A two-dimensional exciton near a dielectric interface

At the distance d = 1 begins a medium with 1/9 times the permittivity, so v = 1/r + 0.8/√(r² + 4). In excitonic units the relative motion in the continuum plane has H = −½∇² + V, with V = −v. Enclose E, the second level with angular momentum m = 0.

Bounds are rounded outwards (lower ones down, upper ones up), and coefficients so as to lower each tangent and raise the parabola. Gaps and percentages come from the printed numbers.

Near 0, v ≈ 1/r + 0.4, and far out v ≈ 1.8/r − 1.6/r³. Since V ≥ −1.8/r, the Coulomb level with one node, n = 3/2, gives E ≥ −1.8²/(2·1.5²) = −18/25. V is convex in 1/r, so it lies above its tangent at r = 1.8, −0.165 − 1.24/r. Hence E ≥ −0.165 − 1.24²/(2·1.5²) ≥ −0.507. V is concave in r², so it lies below the parabola −0.4697 + 0.005001r² that touches at r = 5.5. Its frequency is ω = √0.010002, so E ≤ −0.4697 + 3ω ≤ −0.1696.

Some values, each from the unrounded v:
r | r·v | V | tangent | parabola
0.09 | 1.04 | −11.5 | −13.9 | −0.470
0.3 | 1.12 | −3.73 | −4.30 | −0.469
0.7 | 1.26 | −1.81 | −1.94 | −0.467
1 | 1.36 | −1.36 | −1.41 | −0.465
2 | 1.57 | −0.783 | −0.785 | −0.450
3 | 1.67 | −0.555 | −0.578 | −0.425
4 | 1.72 | −0.429 | −0.475 | −0.390
7 | 1.77 | −0.253 | −0.342 | −0.225
10 | 1.78 | −0.178 | −0.289 | 0.0304

Temple's E ≥ ⟨H⟩ − variance/(ρ − ⟨H⟩) needs a floor ρ under all but two levels of m = 0. The tangent at r = 4.1, with n = 5/2, gives −0.0338 − 1.581²/(2·2.5²) ≥ −0.2338. That is used as ρ.

Lehmann's and Ritz's bounds from (1 + (α − 2)r)exp(−αr), with a geometric sequence of α chosen afresh in each row. The moments (uncertified) are Ritz's, and the variance is that of the mixture with the highest Temple bound. Gaps are relative to the binding at the best upper bound.
functions | first α | ratio | ⟨r⟩ | ⟨v⟩ | variance | lower | upper | gap/binding | seconds, given the α
2 | 0.88 | 1.3 | 2.94 | 0.789 | 1.1e-4 | −0.44966 | −0.44916 | 0.0011 | 0.02
3 | 0.88 | 1.5 | 2.92 | 0.796 | 1.9e-5 | −0.449328 | −0.449265 | 1.4e-4 | 0.02
4 | 0.9 | 1.5 | 2.90 | 0.798 | 2.0e-7 | −0.44929697 | −0.44929612 | 1.9e-6 | 0.03
6 | 0.7 | 1.3 | 2.90 | 0.798 | 1.3e-7 | −0.44929673 | −0.44929632 | 9.1e-7 | 0.03

So −0.44929673 ≤ E ≤ −0.44929632. Half of the variance comes from r < 0.95 with two functions, and from r < 6.0 with 6. Relative to the binding energy, the earlier lower bounds fall short of the best upper one by 60% (Coulomb) and 13% (tangent).

Varying d:
d | tangent | parabola | lower | upper
0.35 | −0.653 | −0.1783 | −0.53822 | −0.53821
0.7 | −0.564 | −0.1743 | −0.48355 | −0.48354
1 | −0.507 | −0.1696 | −0.44930 | −0.44929
1.4 | −0.4518 | −0.1628 | −0.41433 | −0.41432
2.8 | −0.3554 | −0.1405 | −0.34388 | −0.34387